From DQ towards DQG, one inequality at a time: quintet VF at 3.5 Å, (6e, 6o)

The bond is stretched from 1.76 to 3.5 Å. H is the Coulomb Hamiltonian of 6 electrons in the 6 natural orbitals of a ⁵A₂ CASSCF/cc-pVDZ solution, with 13 inner orbitals (7 a₁, 3 b₁, 3 b₂) kept full. This finite model is defined by its integrals in double precision, and its lower bounds say nothing about the continuum.

Orbitals (C2v labels; outer means beyond the valence shells):
1 (a₁): V 4sσ
2 (a₁): F 2pσ
3 (a₁): V 3dδ
4 (b₁), 5 (b₂): V 3dπ
6 (a₁): outer V pσ

The determinant Φ with occupations |211110⟩ and unpaired spins up lies at −1042.2442 hartree. E is H's lowest quintet eigenvalue, in millihartree (mEh) from there, and −E will be called the correlation energy. Starting from the DQ lower bound, how much does each short violated inequality of type G buy?

Energy bounds are rounded outwards (lower ones down, upper ones up). The gaps and percentages that follow come from the printed numbers, and are rounded up where marked ≤.

⟨H⟩ is linear in the one- and two-electron density matrices (the moments), so its minimum under conditions that every state obeys is a lower bound, here certified in interval arithmetic. The minimizing moments are called the optimum. With annihilators a, occupations n = a†a and their total N, ⟨B†B⟩ ≥ 0 for any linear combination B of monomials aa (D), a†a† (Q) or a†a (G). With S_z = S = 2, the sum rules are ⟨X(N↑ − 5)⟩ = ⟨X(N↓ − 1)⟩ = ⟨XS₊⟩ = 0 for X = 1 or a†a.

Full CI (17 ⁵A₂ functions) gives a state Ψ with the leading weights |211110⟩ 0.911, |111111⟩ 0.056, |011112⟩ 0.031, |021111⟩ 0.00079, |101112⟩ 0.00069 and occupations 1.880, 1.000, 1.000, 1.000, 1.000, 0.120. Ψ proves E ≤ −25.9326 and is numerically exact, so a lower bound's gap to that is its own slack. DQ gives E ≥ −250.8, a gap of 867% of the correlation energy, and DQG gives E ≥ −25.9327 (≤ 0.00039%, in 0.1 s). Each step below finds a few monomials that expose a violation in the last optimum, imposes the condition on all their combinations (a small block of its matrix), and minimizes again. Progress is given as a share of the way from DQ to DQG. Moments are uncertified, and those of the DQ optimum include the occupations 1.000, 1.000, 1.000, 1.000, 1.000, 1.000.

Step 1. The optimum violates G on orbitals 3 [V 3dδ] and 6 [outer V pσ]. For B = a†₃↑a₆↓, B†B = (1−n₃↑)n₆↓ = n₆↓ − n₃↑n₆↓ has the rounded mean 0.000 in Ψ, but −0.634 in that optimum. Then E ≥ −247.3, up by 3.5, and 1.6% of the way.

Step 2. The optimum violates G on orbitals 3 [V 3dδ] and 6 [outer V pσ]. For B = a†₆↑a₃↓, B†B = n₃↓(1−n₆↑) = n₃↓ − n₃↓n₆↑ has the rounded mean 0.000 in Ψ, but −0.586 in that optimum. Then E ≥ −241.0, up by 6.3, and 4.4% of the way.

Step 3. The optimum violates G on orbitals 2 [F 2pσ] and 3 [V 3dδ]. For B = a†₃↑a₂↓, B†B = n₂↓(1−n₃↑) = n₂↓ − n₂↓n₃↑ has the rounded mean 0.000 in Ψ, but −0.347 in that optimum. Then E ≥ −240.4, up by 0.6, and 4.6% of the way.

Step 4. The optimum violates G on orbitals 2 [F 2pσ] and 3 [V 3dδ]. For B = a†₂↑a₃↓, B†B = (1−n₂↑)n₃↓ = n₃↓ − n₂↑n₃↓ has the rounded mean 0.000 in Ψ, but −0.341 in that optimum. Then E ≥ −239.9, up by 0.5, and 4.8% of the way.

Step 5. The optimum violates G on orbitals 1 [V 4sσ] and 3 [V 3dδ]. For B = a†₁↑a₃↓, B†B = (1−n₁↑)n₃↓ = n₃↓ − n₁↑n₃↓ has the rounded mean 0.000 in Ψ, but −0.333 in that optimum. Then E ≥ −178.3, up by 61.6, and 32% of the way.

Step 6. The optimum violates G on orbitals 1 [V 4sσ] and 3 [V 3dδ]. For B = a†₃↑a₁↓, B†B = n₁↓(1−n₃↑) = n₁↓ − n₁↓n₃↑ has the rounded mean 0.000 in Ψ, but −0.283 in that optimum. Then E ≥ −162.5, up by 15.8, and 39% of the way.

Step 7. The optimum violates G on orbitals 2 [F 2pσ] and 4 [V 3dπ]. For B = a†₄↑a₂↓, B†B = n₂↓(1−n₄↑) = n₂↓ − n₂↓n₄↑ has the rounded mean 0.000 in Ψ, but −0.156 in that optimum. Then E ≥ −162.5, with no visible gain.

Step 8. The optimum violates G on orbitals 2 [F 2pσ] and 5 [V 3dπ]. For B = a†₅↑a₂↓, B†B = n₂↓(1−n₅↑) = n₂↓ − n₂↓n₅↑ has the rounded mean 0.000 in Ψ, but −0.311 in that optimum. Then E ≥ −125.1, up by 37.4, and 56% of the way.

Step 9. The optimum violates G on orbitals 1 [V 4sσ], 2 [F 2pσ] and 3 [V 3dδ]. Take B₁ = a†₁↑a₃↓ and B₂ = a†₃↑a₂↓.
rounded mean of | Ψ | after step 8
B₁†B₁ = (1−n₁↑)n₃↓ = n₃↓ − n₁↑n₃↓ | 0.000 | 0.000
B₂†B₂ = n₂↓(1−n₃↑) = n₂↓ − n₂↓n₃↑ | 0.000 | 0.000
B₁†B₂ = a†₃↓a₁↑a†₃↑a₂↓ = −a†₃↑a†₃↓a₂↓a₁↑ | 0.000 | −0.222
In the last column B₁ has a mean square of about zero, which by Cauchy–Schwarz leaves no room for such a cross term. For B = B₁ + B₂, ⟨B†B⟩ = 0.000 + 0.000 − 2×0.222 = −0.444, against 0.000 in Ψ. Then E ≥ −123.6, up by 1.5, and 57% of the way.

Step 10. The optimum violates G on orbitals 1 [V 4sσ] and 5 [V 3dπ]. For B = a†₅↑a₁↓, B†B = n₁↓(1−n₅↑) = n₁↓ − n₁↓n₅↑ has the rounded mean 0.000 in Ψ, but −0.145 in that optimum. Then E ≥ −123.6, with no visible gain.

Some later steps, taken in the same way:
step | type | the block's lowest eigenvalue | E ≥ | of the way | gap over −E
15 | G | −0.17 | −40.0 | 94% | 54%
20 | G | −0.037 | −28.3 | 99% | 9.1%
30 | G | −0.0021 | −26.1 | 99.9% | 0.65%
38 | G | −0.000006 | −26.0 | 99.97% | 0.26%

At step 10, withdrawing the block of step 1, 2, 3, 4, 5, 6, 7, 8, 9 or 10 would cost 23.2, 23.7, under 0.1, 20.2, under 0.1, 19.4, 31.2, 38.5, 1.5 or under 0.1 mEh. After step 38 the search finds nothing more to add.